Ground-state bootstrap of a soft mode with three components

On the whole of ℝ³, with ħ = 1, H = ½(p_x² + p_y² + p_z²) + V and
  V = 3(x² + y² + z²) + 0.5(x² + y² + z²)² + 0.5(x + y + z).
Bound the ground energy E₀ on both sides.

Bounds, including derived ones, are rounded outwards (lower ones down, upper ones up). Widths and growth factors come from the printed numbers, and keep two significant digits.

Expanded, V = 0.5x⁴ + x²y² + x²z² + 0.5y⁴ + y²z² + 0.5z⁴ + 3x² + 3y² + 3z² + 0.5x + 0.5y + 0.5z. The ground state is invariant under (y, z) → (z, y) and (x, y) → (y, x). The partial derivatives of V are
  V_x = 2x³ + 2xy² + 2xz² + 6x + 0.5
  V_y = 2x²y + 2y³ + 2yz² + 6y + 0.5
  V_z = 2x²z + 2y²z + 2z³ + 6z + 0.5
Stationarity, ⟨[H, O]⟩ = 0, gives
  O = xp_x: ⟨p_x²⟩ = 2⟨x⁴⟩ + 2⟨x²y²⟩ + 2⟨x²z²⟩ + 6⟨x²⟩ + 0.5⟨x⟩
  O = p_x: 2⟨x³⟩ + 2⟨xy²⟩ + 2⟨xz²⟩ + 6⟨x⟩ + 0.5 = 0
So E₀ = ⟨ε⟩, with ε = 1.5x⁴ + 3x²y² + 3x²z² + 1.5y⁴ + 3y²z² + 1.5z⁴ + 6x² + 6y² + 6z² + 0.75x + 0.75y + 0.75z.

Every state has ⟨O†O⟩ ≥ 0, and the ground state also has ⟨O†[H, O]⟩ ≥ 0, as O cannot lower its energy. For O = ∂_x + W, with a polynomial W, these are ⟨P⟩ ≥ 0 and ⟨N⟩ ≥ 0, where
  P = xV_x + W² − W_x, N = ½V_xx − 2WV_x + 0.5|∇W|², and likewise in the other variables.

From below:
  O = ∂_x + 0.2 + 2.7x − 0.05x² − 0.05y² − 0.05z²: P₁ = 2.0025x⁴ + 2.005x²y² + 2.005x²z² + 0.0025y⁴ + 0.005y²z² + 0.0025z⁴ − 0.27x³ − 0.27xy² − 0.27xz² + 13.27x² − 0.02y² − 0.02z² + 1.68x − 2.66
  O = ∂_y + 0.2 + 2.7y − 0.05x² − 0.05y² − 0.05z²: P₂ = 0.0025x⁴ + 2.005x²y² + 0.005x²z² + 2.0025y⁴ + 2.005y²z² + 0.0025z⁴ − 0.27x²y − 0.27y³ − 0.27yz² − 0.02x² + 13.27y² − 0.02z² + 1.68y − 2.66
  O = ∂_z + 0.2 + 2.7z − 0.05x² − 0.05y² − 0.05z²: P₃ = 0.0025x⁴ + 0.005x²y² + 2.005x²z² + 0.0025y⁴ + 2.005y²z² + 2.0025z⁴ − 0.27x²z − 0.27y²z − 0.27z³ − 0.02x² − 0.02y² + 13.27z² + 1.68z − 2.66
  ε − 0.5P₁ − 0.5P₂ − 0.5P₃ = 0.49625x⁴ + 0.9925x²y² + 0.9925x²z² + 0.49625y⁴ + 0.9925y²z² + 0.49625z⁴ + 0.135x³ + 0.135x²y + 0.135x²z + 0.135xy² + 0.135xz² + 0.135y³ + 0.135y²z + 0.135yz² + 0.135z³ − 0.615x² − 0.615y² − 0.615z² − 0.09x − 0.09y − 0.09z + 3.99
This equals 3.775 + vᵀGv, where the positive pivots of G's Gaussian elimination show that it is a sum of squares:
  v = (x² + y² + z², z, y, x, 1), G = [0.49625, 0.0675, 0.0675, 0.0675, −0.323; 0.0675, 0.031, 0, 0, −0.045; 0.0675, 0, 0.031, 0, −0.045; 0.0675, 0, 0, 0.031, −0.045; −0.323, −0.045, −0.045, −0.045, 0.215], pivots ≈ 0.50, 0.022, 0.018, 0.0085, 0.0038
Hence E₀ ≥ 3.775.

From above:
  O = ∂_x + 2.8x: N₄ = −11.2x⁴ − 11.2x²y² − 11.2x²z² − 30.6x² + y² + z² − 2.8x + 6.92
  O = ∂_y + 2.8y: N₅ = −11.2x²y² − 11.2y⁴ − 11.2y²z² + x² − 30.6y² + z² − 2.8y + 6.92
  O = ∂_z + 2.8z: N₆ = −11.2x²z² − 11.2y²z² − 11.2z⁴ + x² + y² − 30.6z² − 2.8z + 6.92
  −ε − 0.186N₄ − 0.186N₅ − 0.186N₆ + 0.032V_x + 0.032V_y + 0.032V_z = 0.5832x⁴ + 1.1664x²y² + 1.1664x²z² + 0.5832y⁴ + 1.1664y²z² + 0.5832z⁴ + 0.064x³ + 0.064x²y + 0.064x²z + 0.064xy² + 0.064xz² + 0.064y³ + 0.064y²z + 0.064yz² + 0.064z³ − 0.6804x² − 0.6804y² − 0.6804z² − 0.0372x − 0.0372y − 0.0372z − 3.81336
This equals −4.02 + vᵀGv:
  v = (x² + y² + z², z, y, x, 1), G = [0.5832, 0.032, 0.032, 0.032, −0.344; 0.032, 0.0076, 0, 0, −0.0186; 0.032, 0, 0.0076, 0, −0.0186; 0.032, 0, 0, 0.0076, −0.0186; −0.344, −0.0186, −0.0186, −0.0186, 0.20664], pivots ≈ 0.58, 0.0058, 0.0053, 0.0043, 0.0036
Hence E₀ ≤ 4.02.

Give weight 1 to x, y and z and weight 2 to each momentum. Both conditions, for all O up to a total weight, and stationarity, for products of two such O, form a semidefinite program in the moments. Its least and greatest ⟨H⟩ bound E₀, and its duals are checked exactly. The width between the bounds is relative to the zero-point energy, E₀ − min V ≈ 3.96.

constraints | free moments | lower | upper | width | seconds
⟨V⟩ with position moments only | 10 | −0.0623 | none | — | 0.02
weight 2, without ⟨O†[H, O]⟩ ≥ 0 | 9 | 3.798 | none | — | 0.02
weight 2 (13 operators) | 12 | 3.798 | 4.02 | 0.056 | 0.05
weight 3 (32 operators) | 31 | 3.89535 | 3.8986 | 8.2×10⁻⁴ | 0.2
weight 4 (71 operators) | 58 | 3.89545433 | 3.89545465 | 8.1×10⁻⁸ | 2

Trial states give E₀ ≤ 3.8966 (Hartree product) and E₀ ≤ 3.89545434 (24 oscillator states a variable). The bootstrap's upper bound passes the first at weight 4.

With constraints left out at weight 3, each bound's distance from the opposite end of the best interval, [3.89545433, 3.89545434], grows by the factor in brackets:

restriction | lower | upper
momenta appear in no product | 3.8944 (×10) | 4.02 (×40)
no O above weight 2 mixes variables | 3.8929 (×24) | 3.9032 (×2.5)
no O above weight 2 mixes three variables | 3.89535 (×1.0) | 3.8986 (×1.0)
⟨O†[H, O]⟩ ≥ 0 only to weight 2, stationarity kept | 3.798 (×930) | 4.02 (×40)
⟨O†O⟩ only to weight 2 | 3.862 (×320) | 3.940 (×14)

The same constraints bound other means. The further columns are uncertified.

mean of | certified at weight 3 | a loose optimum at weight 2, without ⟨O†[H, O]⟩ ≥ 0 | Hartree product state
x | [−0.06453, −0.06425] | −0.063 | −0.064
x² | [0.18291, 0.18337] | 0.19 | 0.18
xy | [0.00384, 0.00414] | 0.0038 | 0.0041
x⁴ | [0.0985, 0.1007] | 0.067 | 0.098
p_x² | [1.3967, 1.3989] | 1.34 | 1.40

The covariance of x and y is in [−0.00033, 0.00002], which leaves its sign open. O = y − z + 0.01xy − 0.01xz + 0.01y² − 0.01z² − 0.03x²y + 0.03x²z has zero mean, ⟨O[H, O]⟩ ≤ 0.9856 and ⟨O²⟩ ≥ 0.3525, so E₁ − E₀ ≤ 2.797 (diagonalization gives 2.786). The variance of x is at least 0.178, so the dipole sum rule makes its polarizability at least 4 × 0.178² ≥ 0.126.